A spin glass with local fields on the triangular lattice, repeating every 20 sites

The infinite triangular lattice consists of the integer points (x, y), with metric R² = x² + xy + y². Spins σ = ±1 have H = −Σ J σσ′ − Σ η σ, with bonds on the pairs at R² = 1. The couplings have periods (5,0) and (0,4). Counting x from 0 along each row, the rows y = 0 to 3 of a cell are abcde, fghij, klmno, pqrst. Two letters name a bond, which may cross into the next cell. Unless listed, J = 1 and η = 0.

Sample 1: J = −1 on bc, cr, mr, nr, ns, qr; η = −1 on b; η = 2 on d, g.
Sample 2: J = −1 on aq, ch, cs, ds, dt, ej, gl, mn, mq, no; η = −1 on j; η = −2 on a, c, e, k; η = 2 on d, f.
Sample 3: J = −1 on af, dt, gk, mn, os; η = −2 on m, n; η = 2 on l.
Sample 4: J = −1 on aj, bg, cr, de, dh; η = −1 on c; η = 1 on t; η = −2 on j; η = 2 on b, k, o.

Bound each sample's ground-state energy per cell, E₀, over all configurations of the infinite lattice.

Per cell, E = −S + 2W, where S is the sum of the strengths |J| and |η|, and W is that sum over the broken (positive) terms. A loop with a negative product of J, or a path [a…b] with a negative product of J and its two end fields, must break one of these terms. If such loops and paths are weighted so that those through each term add to at most its strength, their total weight is at most W. Those tried here repeat no letter, paths have at most 6 terms, and loops must close in the infinite lattice.

Sample 1 has S = 65. Its shortest candidates have 3 terms ([bg], bcg, bqr, crs, nos), and the best weights give W ≥ 4. Breaking bg, bq, cr, no in every cell would pay for these, but gives abrq no break. Allowing up to 4 terms (18 candidates) gives 5.
The certificate puts weight 1 on bqr, bcg, crs, nos, [bfg]. So E₀ ≥ −65 + 2·5 = −55.
Setting σ = −1 only on r breaks bc, br, ns, rs, b (a single letter is a field), so W = 5 and E₀ = −55. The shortest loops and paths proved 80% of W.

Sample 2 has S = 73. Its shortest candidates have 3 terms ([af], [cd], [de], [ej], [fj], [fk], abq, aej, apq, cdh, cgh, crs, det, eij, ghl, gkl, imn, jno, lmq, mnr, mqr, nos), and the best weights give W ≥ 12. Breaking aq, cd, cr, de, ej, gh, gk, mn, mq, no, f in every cell would pay for these, but gives bcsr no break. Allowing up to 4, 5 terms (67, 192 candidates) gives 13, 14.
The certificate puts weight 1 on apq, aej, crs, cgh, gkl, imn, mqr, nos, [af], [cd], [fk], diet, depts, [dhij]. So E₀ ≥ −73 + 2·14 = −45.
Setting σ = −1 on the whole cell breaks aq, ch, cs, ds, dt, ej, gl, mn, mq, no, d, f, so W = 14 and E₀ = −45. The shortest loops and paths proved 86% of W.

Sample 3 has S = 66. Its shortest candidates have 3 terms ([lm], [mn], abf, afj, det, dst, fgk, gkl, imn, mnr, nos, ost), and the best weights give W ≥ 6. Breaking af, dt, gk, lm, mn, os in every cell would pay for these, but gives [lqm] no break. Allowing up to 4 terms (32 candidates) gives 7.
The certificate puts weight 1 on abf, det, gkl, imn, ost, [lm], [lqm]. So E₀ ≥ −66 + 2·7 = −52.
Setting σ = −1 on the whole cell breaks af, dt, gk, mn, os, l, so W = 7 and E₀ = −52. The shortest loops and paths proved 86% of W.

Sample 4 has S = 70. Its shortest candidates have 3 terms ([bc], [jo], aej, afj, bcg, bcr, bfg, cdh, crs, dei, det, dhi), and the best weights give W ≥ 7. Breaking aj, bc, bf, cr, de, dh, jo in every cell would pay for these, but gives abgf no break. Allowing up to 4 terms (40 candidates) gives 8.
The certificate puts weight 1 on aej, bfg, crs, dhi, det, [bc], [jo], [jno]. So E₀ ≥ −70 + 2·8 = −54.
Setting σ = +1 on the whole cell breaks aj, bg, cr, de, dh, c, j, so W = 8 and E₀ = −54. The shortest loops and paths proved 88% of W.

All this took 0.2 s, with the cell's loops and paths already listed.